Diffusion coefficient of an exclusion process with neighbour-dependent hopping

Each site of an infinite chain is empty (0) or holds a particle (1). Strings of adjacent sites change at these rates:
0100 ⇌ 0010: 10 both ways
1100 ⇌ 1010: 1 both ways
1101 ⇌ 1011: 4 both ways
In equilibrium the sites are independent, and 0, 1 have probabilities 2/3, 1/3. Particles are conserved, so there is no gap: if nothing else is conserved, hydrodynamics predicts that a wave of small wave number k relaxes at the rate Dk². Bound the Green–Kubo coefficient D.

Bounds are rounded outwards (lower ones down, upper ones up). Percentages come from the printed bounds, and the one after “at least” is rounded down.

The density is 1/3, and the particle number's variance per site is χ = 2/9. By the Varadhan–Spohn formula, Dχ is the infimum of ΣPc(d + δG)². The sum is over the forward moves, of probability P, rate c and particle displacement d, and δG is the change in any weighted count G of local patterns. G = 0 gives Dχ ≤ (8/81)(10) + (4/81) + (2/81)(4) = 92/81, so D ≤ 46/9.

Upper bounds. Let N count a pattern, with * for any site. Scaling one count optimally removes b²/A, where b = ΣPc·d·δG and A = ΣPc·δG². For G = N(1*11) − N(11*1), the flux Pc splits by (d, δG) as (1, −1): 160/6561, (1, 0): 5468/6561, (1, 1): 1616/6561, (1, 2): 208/6561. The best distinct gains from a pattern of up to 4 sites that contains no 0, alone or less its mirror image:
G | b | A | D ≤
N(11) | −4/81 | 4/81 | 4.889
N(1*1) | 4/81 | 404/729 | 5.092
N(111) | −4/243 | 44/729 | 5.091
N(1*11) | 104/729 | 136/729 | 4.621
N(11*1) | −104/729 | 392/2187 | 4.601
N(1*11) − N(11*1) | 208/729 | 2608/6561 | 4.190
Together, N(1*11) − N(11*1) and N(11) have A = [[2608,144], [144,324]]/6561 and b = (208/729, −4/81). The weights −A⁻¹b = (−42/53, 215/159) remove b·A⁻¹b, and give D ≤ 3.794.

Lower bounds. Take other reversible rates a, of either sign, on the same moves, such that forward minus backward rates in a window equal h(window less its last site) − h(window less its first). Then ΣPa·δG = 0 for every G, and Cauchy–Schwarz gives Dχ ≥ (ΣPad)²/Σ(Pa²/c).
With each rule padded to 4 sites, take a = 1 for 0100→0010, −1 for 1101→1011, and otherwise 0. Then h = [*1*] − [*11] + [1*1] − [11*], where brackets test a pattern. So Dχ ≥ (2/27)²/(13/810), and D ≥ 20/13.

Optimizing over all patterns, or all such rates, within a window:
sites | independent choices of a | D ≥ | D ≤ | seconds
2 | – | – | 4.889 | <0.01
3 | – | – | 4.889 | <0.01
4 | 1 | 1.538 | 3.789 | <0.01
5 | – | – | 3.456 | 0.01
6 | 1 | 1.538 | 3.172 | 0.03
7 | – | – | 3.000 | 0.09
8 | 3 | 1.609 | 2.868 | 0.6
10 | 11 | 1.700 | – | 1

So 1.700 ≤ D ≤ 2.868, a width of 41% of the upper bound. The uncorrelated estimate G = 0 is too high by at least 78%. With the same rates at other densities (a on 8 sites, G on 7):
density | bound from G = 0 | D ≥ | D ≤
1/19 | 9.037 | 8.864 | 8.899
1/7 | 7.552 | 6.566 | 6.868
3/5 | 3.280 | 0.3913 | 1.219
9/11 | 3.158 | 2.391 | 2.482